Bose–Hubbard model on the stacked honeycomb lattice at filling 1

Each site of the infinite stacked honeycomb lattice (honeycomb layers directly above one another) holds any number of bosons, n = b†b. A site has 3 in-plane bonds and 2 interlayer bonds.
H = −Σ_in-plane K_ij − ½ Σ_interlayer K_ij + Σ u_i, with K_ij = b_i†b_j + h.c. and u = 3n(n − 1).
Bound e, the lowest energy per site at mean density ⟨n⟩ = 1.

Bounds and percentage ranges are rounded outwards (lower ends down, upper ends up). Gaps and other percentages come from the printed numbers.

Anderson's bound writes H as a sum of overlapping cluster Hamiltonians h, each at least its lowest level. Single bonds need no chemical potential here. Each h conserves N = Σ n, so small N can be diagonalized (levels at or near the minimum are rounded down, to certified floors). For the tail of large N, h is bounded by a sum of one-site floors, since ±K_ij ≤ n_i + n_j.
An in-plane bond has h = −K₁₂ + ¼(u₁ + u₂). On |1, 1⟩, |2, 0⟩ (symmetrized) it is [0, −2; −2, 3/2]. For N = 0…3 the lowest levels are 0, −1, −1.3861, −1.041. For whole n the floor is 0.75n² − 1.75n ≥ 0.6n − 1.7 on each end, so h ≥ 0.6N − 3.4, which is at least −1 from N = 4 on.
An interlayer bond has 1/2 times the h of an in-plane bond.
So e ≥ 3/2 × (−1.3861) − 0.6931 ≥ −2.773.

For the star of bonds around a site, let h be 0.58u − 0.33n at the centre, plus the mean of 0.33u + 0.12n − 1.5K over its 3 in-plane neighbours, plus the mean of 0.09u + 0.1n − 0.5K over its 2 interlayer neighbours. For N = 0…9 the lowest levels are 0, −1.098, −1.632, −1.975, −2.187, −2.299, −2.3214, −2.255, −2.102, −1.862, and none is below −1.538 from there to N = 13. For whole n the floor is 1.74n² − 4.07n ≥ 0.6n − 2.93 on the centre, 0.33n² − 0.79n ≥ 0.6n − 1.46 on each of 3 tips and 0.135n² − 0.335n ≥ 0.6n − 1.59 on each of 2 tips, so h ≥ 0.6N − 10.49, which is at least −2.09 from N = 14 on. The stars add up to H with u replaced by u − 0.11n, so e ≥ 0.11 − 2.3214 ≥ −2.212.

Trial states bound e from above. The best Gutzwiller product of one-site states that was found has probabilities P(0), P(1), … ≈ 0.228, 0.563, 0.190, 0.018, 0.001, <0.001, … with |⟨b⟩| = 0.93. From its unrounded amplitudes, on-site energy 1.484 and hopping −3.451 give e ≤ −1.967. Products of clusters of 2 sites, holding 1/3 of the in-plane bonds, give −1.984. Those of 4 sites, holding 1/2 of the in-plane bonds, give −1.994.

In the table, a cluster's bonds first have equal weights within a class, each with its share of its ends. Then each u, n and bond gets its own weight. The chemical potential is optimized for every entry. Sectors up to the listed N are certified one by one, on symmetric states, which hold the lowest level by Perron–Frobenius. Gaps from the reweighted bounds to −1.994 are relative to T = 3.45, the size of the hopping energy in the cluster product.
clusters | sites | N ≤ | states in the largest sector | e ≥ (equal) | e ≥ (reweighted) | gap | seconds
bonds | 2, 2 | 24 | 13 | −2.773 | −2.773 | 23% | 0.2
4-rings | 4 | 8 | 45 | −2.409 | −2.409 | 12% | 0.04
stars | 6 | 15 | 2130 | −2.219 | −2.212 | 6.3% | 1
two 4-rings on one bond | 6, 6 | 12 | 1596 | −2.294 | −2.246 | 7.3% | 1

Once averaged over the lattice's symmetries, a state has the same ⟨n⟩, ⟨u⟩ and ⟨K⟩ throughout each class, and reweighting exploits that. The optimum of the equally weighted stars has these uncertified averages:
part | averages | its best share of the class's u or K
α: 1 site of degree 5 | ⟨n⟩ = 1.00, ⟨u⟩ = 1.40 | 0.58
β: 3 sites of degree 1 | ⟨n⟩ = 1.00, ⟨u⟩ = 1.27 | 0.33
γ: 2 sites of degree 1 | ⟨n⟩ = 0.99, ⟨u⟩ = 1.16 | 0.09
3 in-plane bonds α–β | ⟨K⟩ = 1.79 | 1.00
2 interlayer bonds α–γ | ⟨K⟩ = 1.72 | 1.00
After reweighting, ⟨u⟩ = 1.33 on sites, ⟨K⟩ = 1.78 on in-plane bonds and ⟨K⟩ = 1.74 on interlayer bonds. Leaving the weights of n or of u unoptimized gives −2.213 or −2.219. With all weights free, also making equivalent sites agree on every P(n) up to n = 4 adds nothing visible. At the reweighted optimum (−2.212) the 6-site cluster has N = 6, and P(n) ≈ 0.209, 0.594, 0.185, 0.012, <0.001, … on a site of degree 5, against 0.225, 0.568, 0.190, 0.017, <0.001, … in the cluster product. Thus −2.212 ≤ e ≤ −1.994, and the Gutzwiller bound is too high by 0.78% to 7.2% of T.

With the hopping scaled by s, using reweighted stars:
s | e ≥ | Gutzwiller e ≤ | its largest |⟨b⟩|
1/4 | −0.111 | 0.000 | 0
1/2 | −0.595 | −0.402 | 0.80
3/4 | −1.354 | −1.133 | 0.89
5/4 | −3.115 | −2.849 | 0.95
3/2 | −4.044 | −3.761 | 0.96
2 | −5.944 | −5.634 | 0.97
As e is concave in s, the true hopping energy at s = 1 is at least (−5.944 + 1.994)/1 = −3.95 and at most (−1.994 + 0.595)/0.5 = −2.798.